Testing a local energy with a kink for a linear-plus-quartic potential on the line

(a) A particle on the line has H = −d²/dx² + V with V = 9x⁴ − 4|x| (ħ²/2m = 1). E₀ is its lowest energy. It is claimed that ξ = exp(|x|/4 − x²) has Hξ/ξ ≥ C = −3/16 for x ≠ 0, and hence that E₀ ≥ C. Check the argument and its conclusion.
(b) As in (a), with ξ = exp(2|x| − 59x²/24) and C = 11/12.

Bounds are rounded outwards (lower ones down, upper ones up). Gaps and percentages come from the rounded numbers as printed.

(a) The ground state has no node, so work among even states. By symmetry all formulas are written for x > 0.

With W = −ξ′/ξ = 2x − 1/4 and U = V + W′ − W²,
  W′ = 2 and W² = 4x² − x + 1/16
  U = 9x⁴ − 4x² − 3x + 31/16
  U + 3/16 = 9x⁴ − 4x² − 3x + 17/8 = 9(x² − 1/3)² + 2(x − 3/4)² ≥ 0
so the premise is right. But W jumps from 1/4 to −1/4 at the origin, which adds −(1/2)δ(x) to U. The argument proves only H + (1/2)δ(x) ≥ −3/16.

For real W(x), integrating ‖ψ′ + Wψ‖² by parts gives H = A†A + U, with A = d/dx + W and U = V + W′ − W² (W(0) = 0 leaves no boundary term). As A†A ≥ 0, E₀ ≥ inf U, and a number lies under U if the difference can be written with no negative term. With W = ax², U = (9 − a²)x⁴ + (2a − 4)x, and inf U is largest near a = 3.00. For W = 3x²,
  W′ = 6x and W² = 9x⁴
  U = 2x
  U = 2x ≥ 0
so E₀ ≥ 0. That exceeds C, so the conclusion happens to be true.

Upper bound. The mean energy of any trial state is at least E₀. The state ψ = e^(−a²x²/2) has ⟨xⁿ⁺²⟩/⟨xⁿ⟩ = (n + 1)/(2a²) and ⟨x⟩ = 1/(√π·a), and kinetic energy a²/2. So ⟨H⟩ = a²/2 + 27/(4a⁴) − 4/(√π·a), which has a minimum near a = 1.61, and a = 3/2 gives E₀ ≤ 9/8 + 4/3 − 8/(3√π) = 59/24 − 8/(3√π) < 0.96.

So 0.00 ≤ E₀ ≤ 0.96, a gap of 43% of the zero-point energy (2.22). Numerically (uncertified) E₀ ≈ 0.778. On the same scale the lower bound misses it by 35%, and the upper by 8.2%. C ≈ −0.188 lies below the numerical E₀ by 44% of that scale.

(b) With W = −ξ′/ξ = 59x/12 − 2 and U = V + W′ − W²,
  W′ = 59/12 and W² = 3481x²/144 − 59x/3 + 4
  U = 9x⁴ − 3481x²/144 + 47x/3 + 11/12
  U − 11/12 = 9x⁴ − 3481x²/144 + 47x/3 = x(x − 1)²(9x + 10) + 8x(x − 5/6)² + 23x²/144 + x/9 ≥ 0
so the premise is right. But W jumps from 2 to −2 at the origin, which adds −4δ(x) to U. The argument proves only H + 4δ(x) ≥ 11/12.

The state ψ = e^(−a²x²/2) has ⟨xⁿ⁺²⟩/⟨xⁿ⟩ = (n + 1)/(2a²) and ⟨x⟩ = 1/(√π·a), and kinetic energy a²/2. So ⟨H⟩ = a²/2 + 27/(4a⁴) − 4/(√π·a), which has a minimum near a = 1.61, and a = 8/5 gives E₀ ≤ 32/25 + 16875/16384 − 5/(2√π) < 0.900. That is less than C, so the conclusion is false.

A valid lower bound. With W = bx² + ax, U = (9 − b²)x⁴ − 2abx³ − a²x² + (2b − 4)x + a, and inf U is largest near a = 0.681 and b = 2.34. For W = 7x²/3 + 2x/3,
  W′ = 14x/3 + 2/3 and W² = 49x⁴/9 + 28x³/9 + 4x²/9
  U = 32x⁴/9 − 28x³/9 − 4x²/9 + 2x/3 + 2/3
  U − 2/3 = 32x⁴/9 − 28x³/9 − 4x²/9 + 2x/3 = x(x − 2/3)²(32x/9 + 202/135) + (2/15)x(x − 1/9)² ≥ 0
so E₀ ≥ 2/3 > 0.666.

So 0.666 ≤ E₀ ≤ 0.900, a gap of 11% of the zero-point energy (2.22). Numerically (uncertified) E₀ ≈ 0.7781. On the same scale the lower bound misses it by 5.0%, and the upper by 5.5%. C ≈ 0.9167 lies above the numerical E₀ by 6.2% of that scale.